TM gap above band 1 of a hexagonal photonic crystal of round holes, with plane group p6mm

Light in the plane of an infinite crystal obeys −∇²E = (2πν)² εE, for the field perpendicular to the plane, where ν is 1 over the vacuum wavelength. The cell is spanned by two unit vectors 120° apart. With centres in fractional coordinates, ε = 1 in discs of radius 0.21 centred at (1/3, 2/3) and (2/3, 1/3); and ε = 9 elsewhere. Bound max ν₁(k) and min ν₂(k) over the Brillouin zone.

Bounds, including that on |k|, are rounded outwards (lower ones down, upper ones up). So are the percentages that bound gap/midgap, which come from the printed bounds on ν.

Wave vectors are listed in the reciprocal basis, so exp(2πi G·r) is periodic for integers G = (h, j), and |G|² = (4/3)[h² + hj + j²]. The discs fill f = 2×π×0.21²/(√3/2) ≈ 0.3200 of the cell. So ε has mean 6.440 and Fourier coefficients (−8) × f F S, where F = 2J₁(x)/x at x = 2π|G| × radius, and S is the mean of exp(−2πi G·r) over the centres. These are the first few, with each entry calculated from unrounded values:

G | G² | x | F | S | coefficient
(1, 0) | 4/3 | 1.52 | 0.737 | −0.5 | 0.943
(1, 1) | 4 | 2.64 | 0.348 | 1 | −0.892
(2, 0) | 16/3 | 3.05 | 0.211 | −0.5 | 0.270
(2, 1) | 28/3 | 4.03 | −0.039 | −0.5 | −0.049
(3, 0) | 12 | 4.57 | −0.109 | 1 | 0.279
(2, 2) | 16 | 5.28 | −0.131 | 1 | 0.335
(3, 1) | 52/3 | 5.49 | −0.124 | −0.5 | −0.159

Write [g] for a function's matrix in the kept plane waves. Ritz's method, with [ε], gives upper bounds. By Cauchy–Schwarz, multiplication by a positive g is at least the operator that is [1/g]⁻¹ on those waves and 0 on the rest. Apply that to g = c − ε, with a constant c > 9. The omitted waves then decouple and see ε = c. So replacing [ε] by c − [1/g]⁻¹ gives lower bounds, so long as each omitted wave has |k + G|² ≥ cν².

For example, at k = (1/2, 0) keep the two waves with |k + G|² = 1/3, the next having 1. The better standing wave puts 0.3200 − 0.1178 of its square in the discs, so ν₁² ≤ (1/3)/(0.2022×1 + 0.7978×9), or ν₁ ≤ 0.213. For ν = 0.205, c ≈ 23.80, and the replacement's larger eigenvalue is c − 1/(0.2022×0.043860 + 0.7978×0.067568) ≈ 7.870, at most |k|²/ν² ≈ 7.932. So ν₁ ≥ 0.205 there.

Symmetry and time reversal leave 1/12 of the zone, a triangle with corners Γ = (0, 0), M = (1/2, 0) and K = (1/3, 1/3). There |k| ≤ 0.667, so c = (least omitted |G| − 0.667)²/0.43², rounded down, serves up to ν = 0.43. Where a coarse search puts the edges:

waves | next G² | c | ν₁ at K | ν₂ at M | time
13 | 16/3 | 14.5 | [0.2267, 0.2305] | [0.228, 0.242] | 7 ms
43 | 52/3 | 66.1 | [0.22999, 0.23024] | [0.23965, 0.24064] | 10 ms
121 | 48 | 212 | [0.230178, 0.230223] | [0.24038, 0.24057] | 42 ms
349 | 388/3 | 619 | [0.230211, 0.230220] | [0.240519, 0.240554] | 0.4 s

With 349 waves, the symmetry points and corners have:

k | vacuum ν² | ν₁ | ν₂
Γ | 0, 4/3 (×6) | [0.000, 0.001] | [0.403, 0.404]
M | 1/3 (×2) | [0.209, 0.210] | [0.240, 0.241]
K | 4/9 (×3) | [0.230, 0.231] | [0.275, 0.276]

The quadratic form is convex in k. So on a triangle, the top Ritz value in the centre's lowest state is greatest at a corner, and bounds ν₁ from above. Five triangles give ν₁ ≤ 0.2453:

corners | its ν there
Γ, M, (1/6, 1/6) | 0.0144, 0.2250, 0.1304
(1/6, 1/6), (1/3, 1/12), (1/4, 1/4) | 0.1311, 0.1710, 0.1931
(1/4, 1/4), (1/3, 1/12), (1/3, 5/24) | 0.1924, 0.1715, 0.2087
(1/4, 1/4), (1/3, 5/24), K | 0.1958, 0.2082, 0.2437
(1/3, 1/12), M, K | 0.1790, 0.2147, 0.2453

For ν₂, take the lower-bound form, replace it by its tangent in k at the centre, and add a large penalty, of rank one, on its own lowest state there. The least eigenvalue is then at most ν₂², and concave in k, so it's least at a corner. Five triangles give ν₂ ≥ 0.2226:

corners | its ν there
Γ, (1/4, 0), (1/6, 1/6) | 0.3974, 0.3261, 0.3202
(1/6, 1/6), (1/3, 1/12), K | 0.3192, 0.2780, 0.2441
(1/4, 0), (1/3, 1/12), (1/6, 1/6) | 0.3267, 0.2786, 0.3228
(1/4, 0), M, (1/3, 1/12) | 0.3235, 0.2226, 0.2804
(1/3, 1/12), M, K | 0.2731, 0.2284, 0.2506

Now bisect the worst cell repeatedly, each half keeping its parent's bound if that is better.

triangles | max ν₁ ≤ | min ν₂ ≥ | gap/midgap ≥ | time
1 + 1 | 0.2568 | 0.2120 | not proved | 0.1 s
5 + 5 | 0.2453 | 0.2226 | not proved | 0.6 s
20 + 20 | 0.2305 | 0.2397 | 3.9% | 2.5 s
80 + 80 | 0.2303 | 0.2405 | 4.3% | 10 s

So 0.2303 < ν < 0.2405 has no TM mode. Conversely ν₁ ≥ 0.230211 at K and ν₂ ≤ 0.240554 at M, which encloses both edges and limits the ratio to 4.4%. Before rounding, the cutoff's uncertainty in those two levels makes up nearly all of the enclosures' combined width. Those two Ritz states hold 99% and 94% of their electric energy where ε = 9.

TE modes fill this gap: band 1 runs from 0 at Γ to above 0.274 at K.

With 151 waves and other sizes:

radius | max ν₁ | min ν₂
0.18 | [0.226, 0.227] | [0.225, 0.226]
0.2 | [0.228, 0.229] | [0.234, 0.235]
0.22 | [0.231, 0.232] | [0.246, 0.247]
0.24 | [0.235, 0.236] | [0.261, 0.262]

Raising ε anywhere lowers every frequency, so 0.232 < ν < 0.234 stays free of TM modes even if each radius errs independently by up to 0.01.